Weighted clusters for the spin-1 Heisenberg model on the kagome lattice with fully connected hexagons, J = (1, 1, 1)

Spins 1 sit on the infinite kagome lattice with fully connected hexagons. Its 2D cell has three sites (A1 to A3), and A2(0,−1) is A2 shifted by (0,−1) cells. Each cell's 15 bonds form three symmetry classes:
class 1, J₁ = 1: A1–A2, A1–A2(0,−1), A1–A3, A1–A3(1,−1), A2–A3, A2–A3(1,0) (making a connected net)
class 2, J₂ = 1: A1–A2(−1,0), A1–A2(1,−1), A1–A3(1,0), A1–A3(0,−1), A2–A3(0,1), A2–A3(1,−1) (second neighbours, making separate nets)
class 3, J₃ = 1: A1–A1(1,0), A2–A2(1,−1), A3–A3(0,1) (diameters of the hexagons, making chains)
H = Σ J Sᵢ·Sⱼ counts each bond once, with ħ = 1. Bound the ground-state energy per site, e.

Bounds are rounded outwards (lower ones down, upper ones up), and a tiny safety margin can shift even round values. Gaps and percentages come from the printed numbers.

Let c₁, c₂, c₃ be the means of ⟨S·S⟩ over each class. Then e = 2c₁ + 2c₂ + c₃. Adding angular momenta shows 6c₁ + 6c₂ + 3c₃ ≥ −6 on a 6-site simplex (A1, A3, A1(−1,0), A2(−1,0), A2(0,−1), A3(0,−1)). Multiplying by 1/3 gives e ≥ −2.0000.

Any state bounds e from above. These repeat a unit along the given cell vectors, perhaps with commuting or disjoint gates on top, so that interval arithmetic can evaluate them on the infinite lattice.
optimized unit | repeated by | e ≤
three unentangled spins | (1,0) (0,1) | −1 + 10⁻⁶
three spins with 15 commuting gates exp(−iθSᶻSᶻ), one a bond, in local axes | (1,0) (0,1) | −1.3331
one 9-site cluster | (1,1) (1,−2) | −1.3945
one 10-site and one 8-site cluster joined by six 3-site gates | (3,−3) (1,1) | −1.4720

For Anderson's cluster bound, spread one cell's total couplings, 6 for c₁, 6 for c₂ and 3 for c₃, over the matching terms in a cluster, to make an operator W. Averaged over its symmetry copies, ⟨W⟩ = 3e in the ground state, so e ≥ λ/3 for its lowest eigenvalue λ. The weights can be tuned, and other terms added with weights that cancel over equivalent places, since neither changes that average. These are six of 49 clusters tried with tuned weights, each the best trade-off of bound and simplicity in its size range, except V, picked as a weaker contrast:
I, a tetrahedron: A1, A3, A2(−1,0), A3(0,−1)
II, a 5-site simplex: A1, A3, A1(−1,0), A2(−1,0), A3(0,−1)
III, a 6-site simplex: A1, A3, A1(−1,0), A2(−1,0), A2(0,−1), A3(0,−1)
IV, a tetrahedron with four of its 20 neighbours: A1, A2, A1(1,0), A2(1,−1), A3(1,0), A3(1,−1), A3, A3(2,−1)
V, a class-3 bond with six of its 14 neighbours: A1, A1(1,0), A1(−1,0), A1(2,0), A3, A2(1,0), A2(0,−1), A3(2,−1)
VI, a tetrahedron with four of its 20 neighbours and two further sites: A1, A2, A1(1,0), A2(1,−1), A3(1,0), A3(1,−1), A3, A3(2,−1), A3(1,1), A3(1,−2)

The table has certified lower bounds on e, with the number of free weights in brackets. The gap is from a row's best bound to the best trial state's energy, relative to that energy's magnitude, 1.4720.
cluster | sites | bonds by class | equal weights | tuned weights | added pair terms | added four-site terms | gap | seconds
I | 4 | 2+3+1 | −3.3334 | −3.3334 (1) | −3.3334 (2) | none free | 126% | 0.1
II | 5 | 4+4+2 | −2.5001 | −2.5001 (3) | −2.5001 (6) | −2.5001 (7) | 70% | 0.2
III | 6 | 6+6+3 | −2.0001 | none free | none free | none free | 36% | 0.1
IV | 8 | 10+6+3 | −3.1930 | −2.0001 (4) | −2.0001 (8) | −2.0001 (17) | 36% | 1
V | 8 | 4+6+3 | −3.8031 | −3.2631 (2) | −3.2625 (4) | none free | 122% | 0.7
VI | 10 | 10+6+5 | −3.2165 | −2.0001 (5) | −2.0001 (12) | not run | 36% | 21
The 6 sites of III beat the 8 of V by 1.2624.

Number the sites of III from 1 to 6. Equal weights put 1 for c₁ on 1–2, 1–5, 2–4, 3–4, 3–6, 5–6; 1 for c₂ on 1–4, 1–6, 2–3, 2–5, 3–5, 4–6; 1 for c₃ on 1–3, 2–6, 4–5. For total Sᶻ = 0, 1, 2, 3, 4, W's lowest levels are −6.0000, −5.0000, −3.0000, 0.0000, 4.0000, and no other sector goes below the least of them. Interval Cholesky factorization proves W ≥ −6.0001, so e ≥ −2.0001.

No cluster here improves on the −2.0000 worked out above. So −2.0000 ≤ e ≤ −1.4720, which is 0.4720 to 1.0000 below the unentangled state's −1.
uncertified mean | optimum of cluster III | best trial state | difference × coefficient in e
c₁ | −0.4527 | −0.2438 | 0.4178
c₂ | −0.3486 | −0.4053 | −0.1134
c₃ | −0.3973 | −0.1739 | 0.2234
The last column adds up to 0.5278, which differs from cluster III's gap of 0.5281 owing to rounding.

Reusing cluster III, without added terms, at other values of J₂ gives these bounds, beside its uncertified means:
J₂ | e ≥ | c₁ | c₂ | c₃
0.25 | −3.5001 | −1.33 | 1.00 | −1.33
0.5 | −3.0001 | −1.33 | 1.00 | −1.33
0.75 | −2.5001 | −1.33 | 1.00 | −1.33
1.25 | −2.5001 | 0.00 | −1.00 | 0.00
1.5 | −3.0001 | 0.00 | −1.00 | 0.00
2 | −4.0001 | 0.00 | −1.00 | 0.00
Used as a trial state at another J₂, the original ground state has energy e + (2c₂)(J₂ − 1), which can't be below that row's bound. Since e ≤ −1.4720, J₂ = 2 gives c₂ ≥ (−4.0001 + 1.4720)/2 ≥ −1.265.